Density-matrix bounds for the nitronium ion (NO₂⁺) as the orbital space grows

The model geometry is linear, with these bond lengths in Å: each N–O 1.11. H(M) is the Coulomb Hamiltonian of 10 electrons in the 5 highest filled orbitals of restricted Hartree–Fock/cc-pVDZ and the first M − 5 of their MP2 natural virtual orbitals, with 6 inner orbitals (4 ag, 2 b₁u) kept full. This finite model is defined by its integrals in double precision, and its lower bounds say nothing about the continuum.

Orbitals (D2h labels; main atomic weights; outer means beyond the valence shells):
1 (b₂u), 2 (b₃u): π(N–O); O 2p 50%, N 2p 49%
3 (b₁u): nonbonding σ; O 2p 60%, O 2s 32%
4 (b₂g), 5 (b₃g): nonbonding π; O 2p 99%
6 (b₂u), 7 (b₃u): π*(N–O); N 2p 51%, O 2p 46%
8 (ag): σ*(N–O); N 2s 40%, O 2p 29%, non-valence 23%
9 (b₁u): σ*(N–O); O 2p 28%, N 2p 27%, non-valence 30%
10 (b₂g), 11 (b₃g): outer O pπ

E(M) is its lowest singlet eigenvalue, in millihartree (mEh) from the Hartree–Fock determinant Φ, at −203.7021 hartree. How tight are the lower bounds at M = 7, 8, 9 and 11, and does a bound for one space hold in the next?

Energy bounds are rounded outwards (lower ones down, upper ones up), and the tabulated MP2, CCSD and CCSD(T) energies towards E. The gaps and percentages that follow come from the printed numbers.

⟨H⟩ is linear in the one- and two-electron density matrices (the moments), so its minimum under conditions that every state obeys is a lower bound, here certified in interval arithmetic. The minimizing moments are called the optimum. With annihilators a, occupations n = a†a and their total N, ⟨B†B⟩ ≥ 0 for any linear combination B of monomials aa (D), a†a† (Q) or a†a (G). For aaa (T1) or a†aa (T2), the three-electron terms cancel in ⟨B†B + BB†⟩ ≥ 0. The moments are spin-invariant, and obey the sum rules ⟨X(N − 10)⟩ = ⟨XS_z⟩ = 0 for X = 1 or a†a.

The MP2 occupations of orbitals 6 to 11 are 0.086, 0.086, 0.018, 0.0092, 0.0075, 0.0075. Full CI gives the trial states Ψ, which are numerically exact.
M | determinants | totally symmetric singlet functions | distinct moments | E ≤
7 | C(7,5)² = 441 | 41 | 143 | −132.715
8 | C(8,5)² = 3,136 | 178 | 196 | −156.723
9 | C(9,5)² = 15,876 | 726 | 288 | −174.149
11 | C(11,5)² = 213,444 | 7,856 | 589 | −212.050

Lower bounds, each with its gap over the correlation energy −E(M) and its seconds:
M | DQ | DQG | DQG+T1 | DQG+T1+T2
7 | −410 (209%, 0.03) | −139.51 (5.1%, 0.08) | −138.75 (4.5%, 0.1) | −133.389 (0.51%, 0.5)
8 | −756 (382%, 0.05) | −166.90 (6.5%, 0.1) | −164.77 (5.1%, 0.2) | −157.563 (0.54%, 0.6)
9 | −1160 (566%, 0.04) | −192.51 (11%, 0.09) | −184.65 (6.0%, 0.2) | −175.169 (0.59%, 1.3)
11 | −1984 (836%, 0.1) | −237.1 (12%, 0.3) | −226.99 (7.0%, 0.6) | −213.220 (0.55%, 6.2)

At M = 7 (moments are uncertified), the DQG optimum violates T2, for example on orbitals 1, 2 [π(N–O)], 4, 5 [nonbonding π] and 6, 7 [π*(N–O)]. Take B₁ = a†₄↓a₇↑a₅↑, B₂ = a†₂↓a₇↑a₁↑ and B₃ = a†₇↓a₇↑a₆↑ (braces are anticommutators).
rounded mean of | Ψ | DQG
{B₁†, B₁} = (1−n₄↓)n₅↑n₇↑ + n₄↓(1−n₅↑)(1−n₇↑) = n₄↓ − n₄↓n₅↑ − n₄↓n₇↑ + n₅↑n₇↑ | 0.0300 | 0.0394
{B₂†, B₂} = n₁↑(1−n₂↓)n₇↑ + (1−n₁↑)n₂↓(1−n₇↑) | 0.0128 | 0.0168
{B₃†, B₃} = n₆↑n₇↑(1−n₇↓) + (1−n₆↑)(1−n₇↑)n₇↓ | 0.0184 | 0.0116
{B₁†, B₂} = [n₇↑ + (1−n₇↑)]a†₂↓a†₅↑a₄↓a₁↑ = a†₂↓a†₅↑a₄↓a₁↑ | −0.0008 | 0.0003
{B₁†, B₃} = [n₇↑ + (1−n₇↑)]a†₅↑a†₇↓a₆↑a₄↓ = a†₅↑a†₇↓a₆↑a₄↓ | 0.0197 | 0.0209
{B₂†, B₃} = [n₇↑ + (1−n₇↑)]a†₁↑a†₇↓a₆↑a₂↓ = a†₁↑a†₇↓a₆↑a₂↓ | 0.0075 | 0.0079
For B = B₁ + B₂ − 2B₃, the last column gives ⟨B†B + BB†⟩ = 0.0394 + 0.0168 + 4×0.0116 + 2×0.0003 − 4×0.0209 − 4×0.0079 = −0.0120, against 0.0060 in Ψ. Alone, this 3×3 block gives E ≥ −139.21, closing 4.4% of the gap.

At M = 8, the DQG optimum violates T1, for example on orbitals 2 [π(N–O)], 4 [nonbonding π] and 7 [π*(N–O)]. Take B₁ = a₄↑a₂↓a₂↑, B₂ = a₇↑a₄↓a₂↑ and B₃ = a₇↓a₇↑a₄↑.
rounded mean of | Ψ | DQG
{B₁†, B₁} = n₂↑n₂↓n₄↑ + (1−n₂↑)(1−n₂↓)(1−n₄↑) = 1 − n₂↑ − n₂↓ − n₄↑ + n₂↑n₂↓ + n₂↑n₄↑ + n₂↓n₄↑ | 0.9499 | 0.9491
{B₂†, B₂} = n₂↑n₄↓n₇↑ + (1−n₂↑)(1−n₄↓)(1−n₇↑) | 0.0176 | 0.0153
{B₃†, B₃} = n₄↑n₇↑n₇↓ + (1−n₄↑)(1−n₇↑)(1−n₇↓) | 0.0070 | 0.0066
{B₁†, B₂} = [n₂↑ + (1−n₂↑)]a†₂↓a†₄↑a₇↑a₄↓ = a†₂↓a†₄↑a₇↑a₄↓ | 0.0036 | 0.0044
{B₁†, B₃} = [n₄↑ + (1−n₄↑)]a†₂↑a†₂↓a₇↓a₇↑ = a†₂↑a†₂↓a₇↓a₇↑ | −0.0706 | −0.0811
{B₂†, B₃} = −[n₇↑ + (1−n₇↑)]a†₂↑a†₄↓a₇↓a₄↑ = −a†₂↑a†₄↓a₇↓a₄↑ | −0.0036 | −0.0044
For B = B₁ + 2B₂ + 10B₃, the last column gives ⟨B†B + BB†⟩ = 0.9491 + 4×0.0153 + 100×0.0066 + 4×0.0044 − 20×0.0811 − 40×0.0044 = −0.1101, against 0.1787 in Ψ. Alone, this 3×3 block gains next to nothing.

At M = 8, the DQG optimum violates T2, for example on orbitals 1, 2 [π(N–O)] and 6, 7 [π*(N–O)]. Take B₁ = a†₂↓a₇↑a₁↓ and B₂ = a†₂↓a₆↓a₂↑.
rounded mean of | Ψ | DQG
{B₁†, B₁} = n₁↓(1−n₂↓)n₇↑ + (1−n₁↓)n₂↓(1−n₇↑) = n₂↓ − n₁↓n₂↓ + n₁↓n₇↑ − n₂↓n₇↑ | 0.0131 | 0.0153
{B₂†, B₂} = n₂↑(1−n₂↓)n₆↓ + (1−n₂↑)n₂↓(1−n₆↓) | 0.0059 | 0.0025
{B₁†, B₂} = [(1−n₂↓) + n₂↓]a†₁↓a†₇↑a₆↓a₂↑ = a†₁↓a†₇↑a₆↓a₂↑ | 0.0075 | 0.0083
In the last column the cross term's size exceeds the Cauchy–Schwarz limit √(0.0153×0.0025) = 0.0062. For B = B₁ − 2B₂, ⟨B†B + BB†⟩ = 0.0153 + 4×0.0025 − 4×0.0083 = −0.0079, against 0.0067 in Ψ. Alone, this 2×2 block gives E ≥ −166.75, closing 1.5% of the gap.

At M = 9, the DQG optimum violates T1, for example on orbitals 1 [π(N–O)], 5 [nonbonding π], 6 [π*(N–O)] and 8, 9 [σ*(N–O)]. Take B₁ = a₈↓a₆↑a₁↑ and B₂ = a₉↓a₆↑a₅↑.
rounded mean of | Ψ | DQG
{B₁†, B₁} = n₁↑n₆↑n₈↓ + (1−n₁↑)(1−n₆↑)(1−n₈↓) = 1 − n₁↑ − n₆↑ − n₈↓ + n₁↑n₆↑ + n₁↑n₈↓ + n₆↑n₈↓ | 0.0021 | 0.0003
{B₂†, B₂} = n₅↑n₆↑n₉↓ + (1−n₅↑)(1−n₆↑)(1−n₉↓) | 0.0012 | −0.0001
{B₁†, B₂} = [n₆↑ + (1−n₆↑)]a†₁↑a†₈↓a₉↓a₅↑ = a†₁↑a†₈↓a₉↓a₅↑ | 0.0011 | 0.0020
The last column's −0.0001 for B₂ is already impossible, and the cross term makes it worse. For B = B₁ − B₂, ⟨B†B + BB†⟩ = 0.0003 − 0.0001 − 2×0.0020 = −0.0038, against 0.0011 in Ψ. Alone, this 2×2 block gives E ≥ −192.31, closing 1.1% of the gap.

The best bounds enclose the fall in E at each step. The last two columns name the first trial state that lies below the smaller space's lower bound.
step | at least | at most | undercuts DQG | undercuts DQ
7 → 8 | −133.389 − (−156.723) = 23.334 | −132.715 − (−157.563) = 24.848 | M = 8 | none here
8 → 9 | −157.563 − (−174.149) = 16.586 | −156.723 − (−175.169) = 18.446 | M = 9 | none here
9 → 11 | −175.169 − (−212.050) = 36.881 | −174.149 − (−213.220) = 39.071 | M = 11 | none here
So a bound does not carry over: the best one for M = 7, 8 or 9 is provably false in the next space.

Floating-point approximations, and the side of E(M) on which the bounds put them:
M | MP2 | CCSD | CCSD(T)
7 | −118.9 above | −119.6 above | −131.32 above
8 | −153.7 above | −143.3 above | −156.28 above
9 | −172.75 above | −161.5 above | −173.36 above
11 | −210.21 above | −200.8 above | −210.37 above
With all 31 virtual orbitals, MP2 gives −326.8.